Classical spins with Dzyaloshinskii–Moriya and single-ion terms on the Lieb lattice, with J₁, D₁ and A

The infinite Lieb lattice consists of the integer points (x, y) with no odd coordinate (type A) or one (type B), with metric R² = x² + y². Each site has a classical unit vector S in three dimensions, and each pair of class 1 has the energy J₁ S·S′ + D₁ n·(S×S′). For the separation (x, y) from S to S′, n is the shortest integer vector along (x, y, 0). Each site adds A S_z².

class | R² | example | pairs per site
1 | 1 | (0,0) to (1,0), A–B | 4/3

Bound the ground-state energy per site, E₀, for (J₁, D₁, A) = (−5, 3, −3), (−1, 3, 1), (−5, −3, 2) and (1, −6, 1).

Decimal bounds are rounded outwards (lower ones down, upper ones up). Gaps come from the printed bounds.

The Luttinger–Tisza method relaxes |S| = 1 on every site to ⟨|S|²⟩ = 1 on average. The energy is then a quadratic form in Fourier modes, so E₀ ≥ min λ(k), where λ is the lowest eigenvalue of Λ = ½ Σ M e^(ik·r), summed over the separations r from one sublattice to another, with M the matrix of a bond S·MS′ (and twice the single-ion matrix at r = 0). Here k·r = ux + vy, and the sublattices are those of (0,0), (0,1) and (1,0). The nonzero upper entries are
Λ(1x,2x) = Λ(1y,2y) = Λ(1z,2z) = J₁ cos v
Λ(1x,2z) = −D₁ i sin v
Λ(1x,3x) = Λ(1y,3y) = Λ(1z,3z) = J₁ cos u
Λ(1y,3z) = D₁ i sin u
Λ(1z,1z) = Λ(2z,2z) = Λ(3z,3z) = A
Λ(1z,2x) = D₁ i sin v
Λ(1z,3y) = −D₁ i sin u

Symmetric points of the zone, with some exact eigenvalues, are:
k₁ = (0°, 0°): 0 (×2), A, and six more
k₂ = (90°, 0°): −J₁, 0, J₁, and six more
k₃ = (90°, 90°): 0 (×3), and six more

For (−5, 3, −3), the largest singular value of M is √34 in class 1, and the single-ion term is at least −3, so term by term E₀ ≥ −(4/3)·√34 − 3 ≥ −10.78.
In floating point, λ = −10.0711, −8.5537, −6 at the symmetric points. The least found is −10.0711, at k₁. A grid of N steps along each reciprocal period misses at most B(2π/N)²/8, where B sums bounds on Λ's second derivatives in those phases. With B = 4, the grids N = 8, 64, 8192 (refined only where needed, in interval arithmetic) each have the least λ = −10.07107, and so prove E₀ ≥ −10.38, −10.0759, −10.0711, in 0.5 s. The eigenvector at (0°, 0°) would need |S|² = (3/2, 3/4, 3/4) on the sublattices.
Lyons and Kaplan fix ⟨|S|²⟩ on each type of site, so a shift of Λ’s diagonal that sums to zero costs unit spins nothing. Adding 10/3 on A and −5/3 on B lifts the least λ to −29/3, at k₁. With B = 4, the grid N = 8192 has the least λ = −29/3, and so proves E₀ ≥ −9.6667, in 0.3 s.
Parallel spins along (0,0,−1) have energies per site, coupling by coupling, of (−20/3, 0, −3) and E = −29/3. So −9.6667 ≤ E₀ ≤ −29/3. Relative to the size of the upper bound, the gaps were 12% (terms), 4.2% (Luttinger–Tisza) and 0.00034% (Lyons–Kaplan, all from the grid and rounding).

For (−1, 3, 1), the largest singular value of M is √10 in class 1, and the single-ion term is at least 0, so term by term E₀ ≥ −(4/3)·√10 ≥ −4.22.
Here λ = −1.4142, −2.7577, −3.7720 at the symmetric points. The least found is −3.7720, at k₃. With B = 2, the grids N = 8, 64, 8192 each have the least λ = −3.7720, and so prove E₀ ≥ −3.93, −3.7745, −3.7721, in 0.1 s. The eigenvector at (90°, 90°) would need |S|² = (1.32, 0.84, 0.84) on the sublattices.
Adding 4/3 on A and −2/3 on B lifts the least λ to −11/3, at k₃. With B = 2, the grid N = 8192 has the least λ = −11/3, and so proves E₀ ≥ −3.6667.
Noncoplanar spins with periods (2,2), (2,−2), pointing along [0,0,1] at (0,0); [0,1,0] at (1,0); [−1,0,0] at (0,1); [0,0,−1] at (2,0); [0,−1,0] at (3,0); [1,0,0] at (2,1), have energies (0, −4, 1/3) and E = −11/3. So −3.6667 ≤ E₀ ≤ −11/3. The gaps were 15% (terms), 2.9% (Luttinger–Tisza) and 0.00091% (Lyons–Kaplan, all from the grid and rounding).

For (−5, −3, 2), the largest singular value of M is √34 in class 1, and the single-ion term is at least 0, so term by term E₀ ≥ −(4/3)·√34 ≥ −7.78.
Here λ = −7.0711, −5.6249, −3.3589 at the symmetric points. The least found is −7.1155, at k = (21.5°, 0°). With B = 4, the grids N = 8, 64, 8192 have the least λ = −7.1152, −7.1152, −7.115498, and so prove E₀ ≥ −7.43, −7.1201, −7.1155, in 0.4 s. The eigenvector there would need |S|² = (1.50, 0.71, 0.79) on the sublattices.
Adding 171/50 on A and −171/100 on B lifts the least λ to −6.6983, at k = (20.2°, 0°). With B = 4, the grid N = 8192 has the least λ = −6.6983, and so proves E₀ ≥ −6.6984, in 0.4 s. The eigenvector there would need |S|² = (1.00, 0.96, 1.04) on the sublattices.
Noncoplanar spins, optimized in the 30-site cell with periods (2,0), (0,20) (directions not listed), have energies (−6.62027, −0.08751, 0.03732) and E ≤ −6.6704. So −6.6984 ≤ E₀ ≤ −6.6704. The gaps were 17% (terms), 6.7% (Luttinger–Tisza) and 0.42% (Lyons–Kaplan).

For (1, −6, 1), the largest singular value of M is √37 in class 1, and the single-ion term is at least 0, so term by term E₀ ≥ −(4/3)·√37 ≥ −8.12.
Here λ = −1.4142, −5.6178, −8 at the symmetric points. The least found is −8, at k₃. With B = 7/2, the grids N = 8, 64, 8192 each have the least λ = −8, and so prove E₀ ≥ −8.27, −8.0043, −8.0001. The eigenvector at (90°, 90°) would need |S|² = (1.412, 0.794, 0.794) on the sublattices.
Adding 10/3 on A and −5/3 on B lifts the least λ to −23/3, at k₃. With B = 7/2, the grid N = 8192 has the least λ = −23/3, and so proves E₀ ≥ −7.6667.
Noncoplanar spins with periods (2,2), (2,−2), pointing along [0,0,−1] at (0,0); [0,1,0] at (1,0); [−1,0,0] at (0,1); [0,0,1] at (2,0); [0,−1,0] at (3,0); [1,0,0] at (2,1), have energies (0, −8, 1/3) and E = −23/3. So −7.6667 ≤ E₀ ≤ −23/3. The gaps were 5.9% (terms), 4.3% (Luttinger–Tisza) and 0.00043% (Lyons–Kaplan, all from the grid and rounding).